Ring puckering of 1,3-benzodioxole

Let x measure the puckering of the five-membered ring in 1,3-benzodioxole (SMILES c1ccc2c(c1)OCO2), as mass-weighted distance from planarity along a relaxed path, in units of 1.4 √u Å. In cm⁻¹, on the whole line,

H = −8.6 d²/dx² + V, V = −493.5x² + 285.2x⁴.

V was fitted to MP2/def2-TZVP energies for |x| ≤ 1.4 (rms error 2 cm⁻¹); the rounded numbers define H. Bound the lowest even and odd levels, E₀ and E₁, and their difference δ. All claims are about this model, not about experiment.

Bounds, including derived ones and any figure marked "at most", are rounded outwards (lower ones down, upper ones up). Widths, ratios and the percentage come from the printed numbers.

V has minima of −213.48 at x = ±0.930, with harmonic quantum 184.3. A tangent to V as a function of x² is an oscillator that lies under it:

V ≈ −215.87 + 2.748x² + 285.2(x² − 0.87)².

Dropping the last term gives E₀ ≥ −211.1, from −215.87 + √(8.6·2.748). That falls short of the best upper bound below by 97% of the zero-point energy, 85.22. The tangent at x² = 0.91 gives E₁ ≥ −191.7, from −236.17 + 3√(8.6·25.564).

Bazley and Fox keep part of what was dropped: R² ≥ RPR for any projector P. For that take

V = −1508.708 + 818.42x² + 285.2(x² − 2.3)².

Its oscillator has states |n⟩ at −1508.708 + 83.8952(2n + 1), and R = x² − 2.3 has ⟨n|R|n⟩ = 0.05125(2n + 1) − 2.3 and ⟨n + 2|R|n⟩ = 0.05125√((n + 1)(n + 2)). The rest of V is 285.2R². With P on the first N states of a given parity, only finitely many levels move. For N = 1, R|0⟩ = −2.249|0⟩ + 0.07248|2⟩, so the even block is

[17.4, −46.5; −46.5, −1087.7],

with lowest eigenvalue at least −1090; the first unmoved even level is −753.7. The smaller of the two bounds E₀, and is still below the tangent bound. Upper ends in the table are Ritz values in the same N + 1 states.

N | E₀ | E₁ | δ | width/final δ | time
1 | [−1090, −34] | [−923, −39] | [−889, 1051] | 910 | 7 ms
2 | [−758, −81] | [−593, −94] | [−512, 664] | 550 | 9 ms
4 | [−150, −126] | [−126.9, −125.8] | [−1, 25] | 12 | 9 ms
6 | [−128.51, −128.24] | [−126.193, −126.119] | [2.04, 2.40] | 0.17 | 9 ms
8 | [−128.2632, −128.2614] | [−126.12665, −126.12567] | [2.1347, 2.1376] | 0.0014 | 9 ms
10 | [−128.261578, −128.261560] | [−126.125771, −126.125757] | [2.135789, 2.135821] | 1.5×10⁻⁵ | 10 ms

The two brackets separate at N = 6. At N = 4 the lower bound on E₀ is off by at most 22 and the upper one by at most 2.3. The last row also gives E₂ in [−2.584345, −2.584309] and E₃ in [37.98097, 37.98110]. Since E₀ < V(0) = 0, the ground state of 1,3-benzodioxole dips at planarity; the higher eigenvalues of the last row's matrices show that exactly 3 levels lie below the barrier. The splitting is 64.029 to 64.031 GHz. E₃ − E₂ is 19 times δ. The semiclassical estimate 184.3·exp(−3.129)/√(eπ) = 2.76, with the barrier integral at the harmonic level, is 1.29 times δ.

With the same V and other masses, and R chosen afresh for each:

change | kinetic coefficient | N | E₀ | δ | lower end/2.135789
D for H throughout | 6.27 | 12 | [−139.307, −139.306] | [0.71263, 0.71264] | 0.334
T for H throughout | 5.02 | 12 | [−146.493, −146.492] | [0.29417, 0.29418] | 0.138

Gaps and ratios use the printed bounds unless stated. Intermediate decimals and uncertified values are each rounded from full precision. The final bounds are the row N = 10, and the worked block is the row N = 1.